A ladder of bounds on the lowest ¹A₁, ³B₂ and ¹B₂ levels of He₂H₂⁴⁺ (R × 2R rectangle, R = 1.5 bohr)

Two electrons move in the continuum around fixed nuclei: He(1), H(1), H(2) and He(2) go round a rectangle, whose side He(1)–H(1) is R and whose side H(1)–H(2) is 2R, where R = 1.5. In atomic units Ĥ = h₁ + h₂ + 1/r₁₂, with h = −∇²/2 − 2/r_He(1) − 1/r_H(1) − 1/r_H(2) − 2/r_He(2). Energies omit the nuclear repulsion, 2·2/1.5 + 1/3 + 4/3 + 2·2/3.354 ≈ 5.526. The point group is C2v, with He(1) at (0, −1.50, −0.50), H(1) at (0, −1.50, 1.00), H(2) at (0, 1.50, 1.00) and He(2) at (0, 1.50, −0.50). In each of the sectors ¹A₁ (totally symmetric), ³B₂ (transforming like y) and ¹B₂, the levels are E₀ ≤ E₁ ≤ …, with each multiplet counted once. Enclose E₀.

Bounds are rounded outwards (lower ones and ρ down, upper ones up). Percentage gaps come from the printed numbers.

The simplest bound unites the centres. With the hydrogen-like g_A = −∇²/2 − 6/r_A, h = (1/3)g_He(1) + (1/6)g_H(1) + (1/6)g_H(2) + (1/3)g_He(2), so dropping the repulsion and filling each g's shells gives at least −36 for singlets (1s²) and −22.5 for triplets (1s 2s). The states of h below −1.05 are counted by the eigenvalues above 1 of its Birman–Schwinger kernel. Expanding that in 1540 Sturmians, with a bound on the rest, shows that eigenvalue number 21 is at most 0.964, so there are only 20: 8×a₁ + 6×b₂ + 4×b₁ + 2×a₂. Gaussian orbitals |i⟩ approximate those, and a₂ + a₁ + b₂ + b₁ more allow for correlation. Bounds on their residuals prove h ≥ Σ eᵢ|i⟩⟨i| − 1.05(1 − P), where P projects on all 24. These are the main ones used below, with their radius about the centre of charge, their mean inverse distance from each kind of centre (which shows where they sit) and their e:

orbital | √⟨r²⟩ | ⟨1/r_He(1)⟩ | ⟨1/r_H(1)⟩ | e
1a₁ | 1.68 | 1.11 | 0.53 | −3.718
1b₂ | 1.75 | 1.17 | 0.53 | −3.631
2a₁ | 1.90 | 0.59 | 0.72 | −2.443
2b₂ | 2.14 | 0.56 | 0.82 | −2.218
3a₁ | 1.9 | 0.60 | 0.50 | −2.107

¹A₁ has 9·10/2 (a₁⊗a₁) + 7·8/2 (b₂⊗b₂) + 5·6/2 (b₁⊗b₁) + 3·4/2 (a₂⊗a₂) = 94 configurations. ³B₂ has 9·7 (a₁⊗b₂) + 5·3 (b₁⊗a₂) = 78 configurations. ¹B₂ has 9·7 (a₁⊗b₂) + 5·3 (b₁⊗a₂) = 78 configurations. Without repulsion a configuration has its bare energy, the sum of its e. A state with an electron outside P is only known to lie above −3.718 − 1.05 = −4.768, a ceiling on every bound from these orbitals. Bazley's projection restores part of the repulsion: by Cauchy–Schwarz, 1/r₁₂ is at least the operator that is (Q r₁₂ Q)⁻¹ on a set Q of configurations and 0 elsewhere, so that replacement lowers every level.

Alone in Q, a configuration is lifted by 1/⟨r₁₂⟩, which is less than its true ⟨1/r₁₂⟩, while the others stay at their bare energies. The lowest few are:

sector | configuration | bare | ⟨r₁₂⟩ | bare + 1/⟨r₁₂⟩ | ⟨1/r₁₂⟩
¹A₁ | (1a₁)² | −3.718 − 3.718 = −7.436 | 2.048 | −6.95 | 0.770
¹A₁ | (1b₂)² | −3.631 − 3.631 = −7.262 | 2.102 | −6.79 | 0.803
¹A₁ | 1a₁ 2a₁ | −3.718 − 2.443 = −6.161 | 2.307 | −5.73 | 0.606
¹A₁ | 1b₂ 2b₂ | −3.631 − 2.218 = −5.849 | 2.504 | −5.45 | 0.585
³B₂ | 1a₁ 1b₂ | −3.718 − 3.631 = −7.349 | 3.036 | −7.02 | 0.349
³B₂ | 1b₂ 2a₁ | −3.631 − 2.443 = −6.074 | 2.518 | −5.68 | 0.468
³B₂ | 1a₁ 2b₂ | −3.718 − 2.218 = −5.936 | 2.613 | −5.55 | 0.462
³B₂ | 1b₂ 3a₁ | −3.631 − 2.107 = −5.738 | 2.410 | −5.32 | 0.513
¹B₂ | 1a₁ 1b₂ | −3.718 − 3.631 = −7.349 | 1.119 | −6.46 | 1.22
¹B₂ | 1b₂ 2a₁ | −3.631 − 2.443 = −6.074 | 2.417 | −5.66 | 0.591
¹B₂ | 1a₁ 2b₂ | −3.718 − 2.218 = −5.936 | 2.536 | −5.54 | 0.574
¹B₂ | 1b₂ 3a₁ | −3.631 − 2.107 = −5.738 | 2.184 | −5.28 | 0.615

With Q made of all configurations of the lowest orbitals (84 s in all), each sector's first two levels are bounded as follows:

orbitals | size of Q in ¹A₁ | E₀ ≥ | E₁ ≥ | size of Q in ³B₂ | E₀ ≥ | E₁ ≥ | size of Q in ¹B₂ | E₀ ≥ | E₁ ≥
1 | 1 | −7.262 | −6.948 | 0 | −7.349 | −6.074 | 0 | −7.349 | −6.074
2 | 2 | −7.031 | −6.443 | 1 | −7.020 | −6.074 | 1 | −6.455 | −6.074
3 | 4 | −7.030 | −6.434 | 2 | −7.020 | −5.936 | 2 | −6.448 | −5.936
4 | 6 | −7.030 | −6.425 | 4 | −7.019 | −5.738 | 4 | −6.438 | −5.738
6 | 10 | −7.024 | −6.414 | 6 | −7.013 | −5.703 | 6 | −6.432 | −5.706
9 | 18 | −7.021 | −6.398 | 13 | −7.010 | −5.700 | 13 | −6.414 | −5.704
13 | 35 | −7.021 | −6.392 | 26 | −7.010 | −5.700 | 26 | −6.407 | −5.703
20 | 70 | −7.020 | −6.387 | 56 | −7.009 | −5.696 | 56 | −6.402 | −5.699
22 | 82 | −7.019 | −6.376 | 66 | −7.008 | −5.695 | 66 | −6.392 | −5.699
24 | 94 | −7.018 | −6.368 | 78 | −7.007 | −5.694 | 78 | −6.382 | −5.698

For a normalized ψ of K symmetrized correlated Gaussians, λ = ⟨Ĥ⟩ is an upper bound and r = (Ĥ − λ)ψ is the residual. If λ < ρ ≤ E₁, then (Ĥ − E₀)(Ĥ − ρ) ≥ 0, which gives Temple's E₀ ≥ λ − ‖r‖²/(ρ − λ). Even with half its kinetic energy, h is certified to stay above −6.8. So with T the electrons' kinetic energy and any s > 0, Ĥ + c ≥ (T + s)/2 for c = 13.6 + s/2. Dividing the product by Ĥ + c discounts the residual's short wavelengths, and gives the weighted bound E₀ ≥ λ − μ(ρ + c)/(ρ − λ) for a certified μ ≥ 2⟨r|(T + s)⁻¹|r⟩. Both norms are rounded up far enough to cover the rounding of λ.

¹A₁ has ρ = −6.368, s = 2 and c = 14.6:

K | λ | ‖r‖² | μ | Temple's bound | weighted bound | seconds
4 | −6.966 | 5.70 | 0.0791 | −16.50 | −8.055 | 0.09
8 | −7.000 | 2.86 | 0.0187 | −11.53 | −7.244 | 0.2
16 | −7.0085 | 1.85 | 0.00513 | −9.90 | −7.0745 | 0.4
32 | −7.0104 | 1.02 | 0.000992 | −8.60 | −7.0232 | 1.2
64 | −7.01078 | 0.372 | 0.000127 | −7.590 | −7.01241 | 3.7
128 | −7.010832 | 0.200 | 1.54×10⁻⁵ | −7.322 | −7.011030 | 14
256 | −7.0108373 | 0.0755 | 1.97×10⁻⁶ | −7.129 | −7.0108626 | 66

In the last row ρ − λ = 0.6428373, so the weighted bound subtracts 1.97×10⁻⁶·8.232/0.6428373 ≤ 0.0000253.

³B₂ has ρ = −5.694, s = 5 and c = 16.1:

K | λ | ‖r‖² | μ | Temple's bound | weighted bound | seconds
4 | −6.960 | 5.67 | 0.0578 | −11.44 | −7.436 | 0.1
8 | −6.993 | 2.77 | 0.0135 | −9.13 | −7.102 | 0.3
16 | −6.9996 | 1.53 | 0.00245 | −8.18 | −7.0192 | 0.6
32 | −7.00070 | 0.821 | 0.000462 | −7.630 | −7.00438 | 1.5
64 | −7.000905 | 0.257 | 5.15×10⁻⁵ | −7.198 | −7.001316 | 4.6
128 | −7.0009255 | 0.109 | 5.96×10⁻⁶ | −7.0844 | −7.0009730 | 16
256 | −7.00092762 | 0.0675 | 8.71×10⁻⁷ | −7.0526 | −7.00093456 | 66

In the last row ρ − λ = 1.30692762, so the weighted bound subtracts 8.71×10⁻⁷·10.406/1.30692762 ≤ 0.00000694.

¹B₂ has ρ = −5.698, s = 2 and c = 14.6:

K | λ | ‖r‖² | μ | Temple's bound | weighted bound | seconds
4 | −6.230 | 4.62 | 0.0913 | −14.92 | −7.758 | 0.09
8 | −6.260 | 2.72 | 0.0317 | −11.10 | −6.763 | 0.2
16 | −6.274 | 2.13 | 0.00921 | −9.98 | −6.417 | 0.4
32 | −6.2775 | 0.911 | 0.00197 | −7.85 | −6.3078 | 1.2
64 | −6.27826 | 0.396 | 0.000324 | −6.961 | −6.28324 | 3.5
128 | −6.278369 | 0.195 | 4.05×10⁻⁵ | −6.615 | −6.278991 | 14
256 | −6.2783830 | 0.0812 | 5.23×10⁻⁶ | −6.419 | −6.2784633 | 59

In the last row ρ − λ = 0.5803830, so the weighted bound subtracts 5.23×10⁻⁶·8.902/0.5803830 ≤ 0.0000803.

Here are the lower bounds together. In brackets is each one's gap to the best upper bound, relative to the ionization energy (the ion's ground energy, from a separate trial function, less this level's upper bound: −3.716 + 7.010 = 3.294 for ¹A₁, −3.716 + 7.000 = 3.284 for ³B₂, −3.716 + 6.278 = 2.562 for ¹B₂).

method | ¹A₁ | ³B₂ | ¹B₂
united centres | −36 (880%) | −22.5 (472%) | −36 (1160%)
bare | −7.436 (13%) | −7.349 (11%) | −7.349 (42%)
Bazley, one configuration | −7.262 (7.6%) | −7.020 (0.58%) | −6.455 (6.9%)
Bazley, 24 orbitals | −7.018 (0.22%) | −7.007 (0.18%) | −6.382 (4.0%)
Temple | −7.129 (3.6%) | −7.0526 (1.6%) | −6.419 (5.5%)
weighted | −7.0108626 (0.00077%) | −7.00093456 (0.00021%) | −6.2784633 (0.0031%)
E₀ ∈ | [−7.0108626, −7.0108373] | [−7.00093456, −7.00092762] | [−6.2784633, −6.2783830]

³B₂ − ¹A₁ is in [0.00990274, 0.00993498], and the first row whose bound on ³B₂ proves that order is "Bazley, 24 orbitals". ¹B₂ − ¹A₁ is in [0.7323740, 0.7324796], and the first row whose bound on ¹B₂ proves that order is "Bazley, one configuration". Adding at least 5.525 for the centres puts ¹A₁ above −1.486, at least 2.514 above separated ground-state He⁺ + He⁺ + H⁺ + H⁺ (−2 − 2 = −4). Adding at least 5.525 for the centres puts ³B₂ above −1.476, at least 2.524 above separated ground-state He⁺ + He⁺ + H⁺ + H⁺. The lowest triplet is ³B₂, as the same methods give ³A₁ ≥ −5.763, ³B₁ ≥ −5.318 and ³A₂ ≥ −5.239. The last trial functions have these means, which are not bounds (Σ runs over the electrons, and equivalent centres are averaged):

state | kinetic energy | r₁₂ | 1/r₁₂ | Σ1/r_He(1) | Σ1/r_H(1)
¹A₁ | 3.837 | 3.06 | 0.351 | 2.270 | 1.058
³B₂ | 3.920 | 3.09 | 0.341 | 2.287 | 1.058
¹B₂ | 2.964 | 1.43 | 0.926 | 1.991 | 1.102